Temple's bound for H₆⁵⁺ as a flat double fork

Nucleus 1 (charge 1) is at (0,0,2); nucleus 2 (charge 1) is at (0,0,−2); nuclei 3,4 (charge 1) are at height z = 4.4, 2 from the z axis, at azimuths 0° and 180°; nuclei 5,6 (charge 1) are at height z = −4.4, 2 from the z axis, at azimuths 0° and 180°. They are held fixed. An electron in ℝ³, at distances r₁, …, r₆ from them, has H = −½Δ − 1/r₁ − … − 1/r₆ in atomic units. We enclose its ground energy E from a trial function's mean ⟨H⟩ and variance σ².

Bounds are rounded outwards (lower ones down, upper ones up), and gaps come from the printed numbers. Each basis's ⟨H⟩ and Eckart's numerator are rounded up, and ρ and Eckart's denominator down.

The point group D₂h makes the sites within {1,2} and {3–6} equivalent. The distances, which the sums use unrounded, are
site | to 1 | to 2 | to 3 | to 4 | to 5 | to 6 | others' charge/distance, summed | ⟨H⟩ in its 1s orbital
1 | 0 | 4 | 3.12 | 3.12 | 6.71 | 6.71 | 1.19 | −1.68
3 | 3.12 | 6.71 | 0 | 4 | 8.8 | 9.67 | 0.936 | −1.43

The ground state has no node, so the group leaves it unchanged, and all trial functions below are invariant too. If ρ is at most the next level of that symmetry, then ⟨(H−E)(H−ρ)⟩ ≥ 0, so E ≥ ⟨H⟩ − σ²/(ρ − ⟨H⟩) once ⟨H⟩ < ρ. Birman–Schwinger with N Sturmian shells on each of the 6 sites and a bounded tail certifies these floors under the first three such levels:
N | lowest | second | third | time
2 | −3.57 | −3.56 | −2.44 | 10 ms
4 | −2.13 | −2.03 | −1.44 | 10 ms
6 | −1.85 | −1.64 | −1.19 | 20 ms
8 | −1.77 | −1.51 | −1.12 | 60 ms
12 | −1.75 | −1.45 | −1.09 | 0.4 s
17 | −1.736 | −1.437 | −1.075 | 5.1 s
So take ρ = −1.44.

As a first trial function u, add up
e^(−0.08rᵢ²) + 10e^(−0.4rᵢ²) + 7e^(−2.5rᵢ²) for i = 1,2;
2e^(−0.4rᵢ²) + 2e^(−2.5rᵢ²) for i = 3–6.
With T = −½Δ and V = T − H, normalized u has ⟨T⟩ = 0.453, ⟨V⟩ = 2.171, ‖Tu‖² = 0.787, 2⟨Tu,Vu⟩ = 3.152 and ⟨V²⟩ = 5.569. So ⟨H⟩ is in [−1.719, −1.718] and σ² = ‖Hu‖² − ⟨H⟩² ≈ 0.787 − 3.152 + 5.569 − 2.952, from unrounded integrals, is at most 0.252, which gives E ≥ −1.719 − 0.252/0.278 ≥ −2.63.

Now give each site Gaussians with exponents 0.02×2.5ʲ, j = 0–31 for s, 1–10 for p, 1–6 for d and 2–4 for f, and keep their combinations of that symmetry; the interval integrals take 5.6 s. Temple uses the Ritz vector, and Lehmann's bound is Temple's maximized over the basis, which grows in j or in angular momentum, whichever gives the smaller σ². The split is the percentage of σ² within 0.12 of a site, from 0.12 to 1.2, and beyond 1.2 (uncertified).
basis | size | ⟨H⟩ | σ² ≤ | split | Temple | Lehmann | its gap/(−E)
s, j≤3 | 8 | −1.676 | 0.261 | 36/54/10 | −2.79 | −2.59 | 53%
s, j≤6 | 14 | −1.725 | 0.202 | 83/15/2 | −2.44 | −2.25 | 30%
s, j≤10 | 22 | −1.727 | 0.0475 | 84/7/9 | −1.90 | −1.88 | 8.8%
s, j≤15 | 32 | −1.7275 | 0.0116 | 37/25/38 | −1.768 | −1.760 | 1.9%
sp, j≤15 | 62 | −1.7315 | 0.00641 | 64/9/27 | −1.754 | −1.752 | 1.2%
sp, j≤20 | 72 | −1.73153 | 0.00287 | 19/21/60 | −1.7414 | −1.7397 | 0.47%
spd, j≤20 | 102 | −1.73250 | 0.000515 | 81/6/13 | −1.7343 | −1.7342 | 0.098%
spd, j≤25 | 112 | −1.732503 | 0.000141 | 31/22/47 | −1.73299 | −1.73292 | 0.024%
spdf, j≤25 | 130 | −1.732517 | 6.67×10⁻⁵ | 64/12/24 | −1.73275 | −1.73272 | 0.012%
spdf, j≤31 | 142 | −1.7325172 | 2.74×10⁻⁵ | 12/29/59 | −1.732611 | −1.732588 | 0.0041%
In the last row Temple's bound is 2.74×10⁻⁵/0.293 ≈ 9.4×10⁻⁵ under ⟨H⟩, and beats the Sturmian floor −1.736.

Raising the top exponent from 4.9 to 191 divides σ² by 4.3 and lifts Temple's bound by 0.54, while the unrounded ⟨H⟩ moves by 0.002. A missing cusp costs variance in proportion to (charge × ψ)² at the site. The best ψ has |ψ| = 0.37 at {1,2} and |ψ| = 0.096 at {3–6}, which, counting every site, predicts shares of 88% and 12%; within 0.12 of the sites, the row s, j≤10 has 90% and 10%.

Leaving out some of the 142 functions moves the two unrounded bounds as follows:
left out | ⟨H⟩ rises by | Lehmann falls by
j>10 | 7.7×10⁻⁶ | 0.12
exponents up to 0.05 | 1.2×10⁻⁶ | 7.0×10⁻⁶
p | 0.00080 | 0.0030
d | 0.00068 | 0.0041
f | 1.4×10⁻⁵ | 0.00019
those on {1,2} | 0.085 | 0.12
those on {3–6} | 0.010 | 0.0048

The second level's floor from N = 4, −2.03, is under E itself and can't serve as ρ. With ρ = −1.64 from N = 6, Temple's last gap would be 0.00030 in place of 9.4×10⁻⁵. Ignoring symmetry, ρ couldn't exceed the first excited level, about −1.6868 (uncertified), which would widen the gap at least 6.3-fold. Lehmann's method with two levels under ρ = −1.08 gives E ≥ −1.732549. Its floor for the second level of this symmetry, with the second Ritz value, puts that level in [−1.429771, −1.429731], which is [0.302746, 0.302818] above E. By Eckart's inequality, at most (⟨H⟩ − E)/(ρ − E) ≤ 3.2×10⁻⁵/0.292 ≤ 0.00011 of the last Ritz vector's squared norm lies outside the true state. Altogether −1.732549 ≤ E ≤ −1.7325172.